Dicke model of 10 qubits

N = 10 qubits with Pauli matrices X, Y, Z couple to an untruncated mode through q = a + a† and y = ΣXᵢ/√N. In units of a's quantum,
H = a†a + 2ΣZᵢ + 0.5qy.
Enclose the ground energy E over all spin sectors, and ⟨q²⟩.

Bounds and percentage ranges are rounded outwards (lower ends down, upper ends up). Gaps and percentage errors come from the printed numbers.

With |A|² = A†A, a†a = |a − a†|²/4 + q²/4 − 1/2, so the commuting coordinates x = (q, y) have the potential xᵀKx/4, with K = [1, 1; 1, 0]. The qubits' splitting is Δ = 4. If their total spin were an oscillator (Holstein–Primakoff), the squared frequencies would be the eigenvalues of diag(1, 4)(K + diag(0, 4)), so z² − 17z + 12 = 0 and z ≈ 0.738, 16.3. The unrounded roots estimate E as (Σ√z − 5)/2 − 20 ≈ −20.054177. A product state with ⟨X⟩ = 0, and each mode in its best Gaussian state, gives E ≤ −20.00000. Ritz's method on 891 permutation-symmetric states about it gives E ≤ −20.05394, a gain of C ≈ 0.0539.

From below, subtract |A|²/4 for one operator A on each mode and each qubit, as if the ground state were a Gaussian in x.
For a: A = (a − a†) + 0.912q + 0.205y. Its commutator leaves (0.912 − 1)/2 = −0.044.
For a qubit: A = −icY + 2.004(X − y/√10) + (0.408q + 1.993y)/√10. Its own X has the weight 2.004 + (1.993 − 2.004)/10 = 2.0029, so c = 4/2.0029 ≈ 1.997104 makes the commutator supply 2Z. In the sum over the group, Σ(X − y/√N)² = N − y² and its cross terms cancel, so the group costs 10(c² + 2.004²)/4 ≤ 20.01111.
Let W's rows be the linear forms in x that end each A. What is left of K is
K + diag(0, 2.004²) − WᵀW = [0.001792, −0.000104; −0.000104, 0.001942].
That is positive semidefinite, with the nonzero pivots 0.0018, 0.0019, so E ≥ −0.044 − 20.01111 = −20.05511.

With more digits, and with parts of W left out:
restriction | lower bound | gap/C | time
no x in the mode's A (adiabatic) | −20.501 | 8.3 | 20 ms
W diagonal | −20.613 | 10 | 10 ms
no q in the qubits' A | −20.266 | 3.9 | 10 ms
no y in the mode's A | −20.067 | 0.24 | 10 ms
no restriction | −20.05407 | 0.0024 | 10 ms
The oscillator estimate is too low by 0.19% to 0.44% of C.

Re-optimized squares give H + 0.01q² ≥ −20.04274 and H − 0.01q² ≥ −20.06571. Subtracting E ≤ −20.05394 and dividing shows 1.12 ≤ ⟨q²⟩ ≤ 1.177 in the ground state, where a's vacuum has 1.

With one thing changed, and C taken afresh in each row:
change | product state's energy (⟨X⟩ = 0) | oscillator estimate | E | gap/C
mode–qubit couplings × 0.25 | −20.0000000 | −20.0031393 | [−20.0031392, −20.0031386] | 1.9e-4
× 0.5 | −20.0000000 | −20.0127341 | [−20.0127289, −20.0127231] | 4.6e-4
× 0.75 | −20.000000 | −20.029363 | [−20.029333, −20.029301] | 0.0011
× 1.5 | −20.0000 | −20.1393 | [−20.1384, −20.1372] | 0.0087
× 2 | −20.000 | −20.438 | [−20.357, −20.332] | 0.075
each N × 4 | −80.000000 | −80.054177 | [−80.054150, −80.054119] | 5.7e-4
each N × 20 | −400.000000 | −400.054177 | [−400.054179, −400.054165] | 2.6e-4